Rydberg blockade on a 13-site patch of the square lattice, at detuning Δ = 1

13 atoms sit on a square grid of spacing 1 (dots are empty):
  .  .  1  2  .
  3  .  4  .  .
  5  6  7  8  9
  .  . 10  . 11
  . 12 13  .  .
A radius of 1.2 blockades 12 pairs: 1–2, 1–4, 3–5, 4–7, 5–6, 6–7, 7–8, 7–10, 8–9, 9–11, 10–13, 12–13. No such pair may be doubly excited. In units of half the Rabi frequency, H = −Σ σˣᵢ − Δk on the allowed configurations, where k counts excited atoms and Δ = 1. Bound the lowest energy E₀.

Bounds, including those on Hψ/ψ, ⟨k⟩ and the cliques' levels, are rounded outwards (lower ones down, upper ones up). Widths come from the printed bounds.

Keeping the blockade only inside the cliques {1,2}, {3,5}, {4,7}, {6}, {8}, {9,11}, {10}, {12,13} enlarges the space, which can only lower the energy. Each clique is then a superatom whose drive grows as √size, with lowest level −(1 + √(1 + 4×2))/2 = −2 and −(1 + √(1 + 4×1))/2 > −1.619, so E₀ ≥ −5×2 − 3×1.619 = −14.857.

Off-diagonal elements are ≤ 0, so E₀ ≥ min Hψ/ψ for any ψ > 0 (Barta). The N(k) configurations with k excitations leave at most F(k) atoms free to be excited. Take ψ = 1.15ᵏ. Then Hψ/ψ (last column) is lowest for an excited set that leaves the most free:
k | N | such a set | its free atoms | F | −k/1.15 − k − 1.15F ≥
0 | 1 | {} | {1…13} | 13 | −14.95
1 | 13 | {2} | {3…13} | 11 | −14.52
2 | 66 | {2,3} | {4,6…13} | 9 | −14.09
3 | 168 | {2,3,4} | {6,8…13} | 7 | −13.66
4 | 227 | {2,3,4,6} | {8…13} | 6 | −14.38
5 | 160 | {2,3,4,6,8} | {10,11,12,13} | 4 | −13.95
6 | 58 | {2,3,4,6,8,11} | {10,12,13} | 3 | −14.67
7 | 12 | {2,3,4,6,8,10,11} | {12} | 1 | −14.24
8 | 1 | {2,3,4,6,8,10,11,12} | {} | 0 | −14.96
So this ψ gives E₀ ≥ −14.96. From above, ψ = 1.5ᵏ weights the rows by N×2.25ᵏ ≈ 1, 29.3, 334, 1914, 5818, 9226, 7525, 3503, 657. The unrounded weights give ⟨k⟩ ≥ 5.197, so E₀ ≤ −(1 + 2/1.5)⟨k⟩ ≤ −12.12.

Now let ψ be any function of k. Barta gives E₀ ≥ −14.28 if every ratio r(k) = ψ(k+1)/ψ(k) has F(k)r(k) ≤ 14.28 − k − k/r(k−1). Rounding each down:
  r(0) = 14.28/13 → 1.098
  r(1) = (14.28 − 1 − 1/1.098)/11 → 1.124
  r(2) = (14.28 − 2 − 2/1.124)/9 → 1.166
  r(3) = (14.28 − 3 − 3/1.166)/7 → 1.243
  r(4) = (14.28 − 4 − 4/1.243)/6 → 1.176
  r(5) = (14.28 − 5 − 5/1.176)/4 → 1.257
  r(6) = (14.28 − 6 − 6/1.257)/3 → 1.168
  r(7) = (14.28 − 7 − 7/1.168)/1 → 1.286
and finally 14.28 − 8 − 8/1.286 ≈ 0.059 ≥ 0. This is a tridiagonal eigenproblem with squared off-diagonals (k+1)F(k) = 13, 22, 27, 28, 30, 24, 21, 8. Rayleigh's upper bound replaces F(k) by its mean (k+1)N(k+1)/N(k), giving 13, 2²×66/13 ≈ 20.3, 3²×168/66 ≈ 22.9, 4²×227/168 ≈ 21.6, 5²×160/227 ≈ 17.6, 6²×58/160 ≈ 13.1, 7²×12/58 ≈ 10.1, 8²×1/12 ≈ 5.33.

Or each excited atom brings its own factor:
atoms | neighbours | factor | true occupation ≈
2, 3, 11, 12 | 2: {1} | 1.37 | 0.68
1, 5, 9, 13 | 1: {2,4} | 0.57 | 0.02
4, 6, 8, 10 | 4: {1,7} | 1.37 | 0.68
7 | 7: {4,6,8,10} | 0.57 | 0.001
Of the 706 configurations, none is worse than the first of these three:
  {2,3,4,6,8,10,11,12} excited, none free: −8 − 8/1.37 ≥ −13.840
  none excited, all free: −5×0.57 − 8×1.37 ≥ −13.810
  {1,5,7,9,13} excited, none free: −5 − 5/0.57 ≥ −13.772
So E₀ ≥ −13.840, against −14.96 with one factor.

Barta's and Rayleigh's bounds, each optimized separately, with parameters counted after symmetry and widths relative to the 5.1006 that driving provably gains below −8:
  ψ(k), from the two tridiagonal eigenvalues (8 parameters): [−14.2756, −12.2137], 40%
  a factor per excited atom (4 parameters): [−13.8235, −13.0925], 14%
  × a function of k (11 parameters): [−13.5038, −13.0938], 8.0%
  × a factor per free atom (14 parameters): [−13.1203, −13.1006], 0.39%
  × pair factors at distance 2 in the blockade graph (15 parameters): [−13.1166, −13.1006], 0.31%
  eigenvector (all 706 configurations): [−13.1007, −13.1006]

Eigenvectors also give E₀ ≥ −11.7726 at Δ = 0.75 and −14.5396 at 1.25. By concavity in Δ, the ground state's ⟨k⟩ lies between 4(13.1006 − 11.7726) = 5.312 and 4(14.5396 − 13.1006) = 5.756.